Rabi model: second level of a sector

A doublet (σz = ±1, σ₊ = σ₋† = |↑⟩⟨↓|) couples to an untruncated oscillator a. In units of a's quantum,
H = a†a + 0.25σz + 0.4(a + a†)(σ₊ + σ₋).
Enclose the second-lowest eigenvalue E among the states that H connects to |0,↓⟩ (no quanta).

Bounds, which may include a small safety margin, are rounded outwards (lower ones down, upper ones up). Gaps come from the printed numbers.

aσ₊ annihilates |0,↓⟩, and a†σ₊ and a†σ₋ alternately generate |0,↓⟩, |1,↑⟩, |2,↓⟩, |3,↑⟩, |4,↓⟩, …. In this chain d(n) = ⟨n|H|n⟩ and β(n) = ⟨n−1|H|n⟩², counting sites from 0.
|2j,↓⟩: d(2j) = 2j − 0.25, β(2j) = 0.16(2j).
|2j+1,↑⟩: d(2j+1) = (2j+1) + 0.25 = 2j + 1.25, β(2j+1) = 0.16(2j+1).
Thus d = −0.25, 1.25, 1.75, 3.25, 3.75, 5.25, 5.75, 7.25, … and β = 0, 0.16, 0.32, 0.48, 0.64, 0.8, 0.96, 1.12, ….

For any weight q > 0, a link can lower the energy by at most qψ(n)² + (β/q)ψ(n−1)², by a completed square. So H ≥ diag R, with R(n) = d(n) − q(n) − β(n+1)/q(n+1) and q(0) = 0. For the tail, q(2j) = 0.64(2j) and q(2j+1) = 0.64(2j+1) give
R(2j) = 2j − 0.25 − 0.64(2j) − 0.25 = 0.72j − 0.5,
R(2j+1) = 2j + 1.25 − 0.64(2j+1) − 0.25 = 0.72j + 0.36.
Beyond site 5, R(n) ≥ R(6) = 1.66 ≥ x = 0.886, so there the pivots of H − x, eliminated inwards by p(n) = d(n) − x − β(n+1)/p(n+1), are at least q(n). From q(6) = 3.84, rounding down:
p(5): 4.364 − 0.96/3.84 → 4.114
p(4): 2.864 − 0.8/4.114 → 2.669
p(3): 2.364 − 0.64/2.669 → 2.124
p(2): 0.864 − 0.48/2.124 → 0.638
p(1): 0.364 − 0.32/0.638 → −0.138
p(0): −1.136 + 0.16/0.138 → 0.023
With one negative pivot, Sylvester's law of inertia allows at most one level below x, so E ≥ 0.886.

Cutting the chain after site 5 can only raise each level (Ritz). At x = 0.889, rounding up:
p(5): 4.361 → 4.361
p(4): 2.861 − 0.8/4.361 → 2.678
p(3): 2.361 − 0.64/2.678 → 2.123
p(2): 0.861 − 0.48/2.123 → 0.635
p(1): 0.361 − 0.32/0.635 → −0.142
p(0): −1.139 + 0.16/0.142 → −0.012
Two are negative, so E < 0.889.

Likewise, with more digits and enough sites to converge, for levels 1 to 3:
level | uncoupled | lower | upper
1 | −0.25 | −0.3605 | −0.3604
2 | 1.25 | 0.8876 | 0.8877
3 | 1.75 | 1.8629 | 1.8630
Levels 2 and 3 stay at least 0.975 apart.

Levels 1 to 3 have the mean spacing D ≈ 1.11. Each row is a separate certificate, whose pivots keep more digits than the worked ones.
last site kept | lower (pivots) | upper (chain cut there) | gap/D | time
1 | 0.22 (tail) | 1.36 | 1.0 | 3 ms
2 | 0.877 | 0.971 | 0.085 | 3 ms
3 | 0.8872 | 0.8968 | 0.0086 | 3 ms
4 | 0.88743 | 0.88834 | 8.2e-4 | 3 ms
6 | 0.8876582 | 0.8876601 | 1.7e-6 | 3 ms
7 | 0.887658725 | 0.887658781 | 5.0e-8 | 3 ms
(tail): set by the least R further out.

The uncertified eigenvector's largest weights are 49.8% on |1,↑⟩, 39.4% on |2,↓⟩ and 6.2% on |0,↓⟩, with ⟨a†a⟩ ≈ 1.43 and ⟨σz⟩ ≈ 0.081.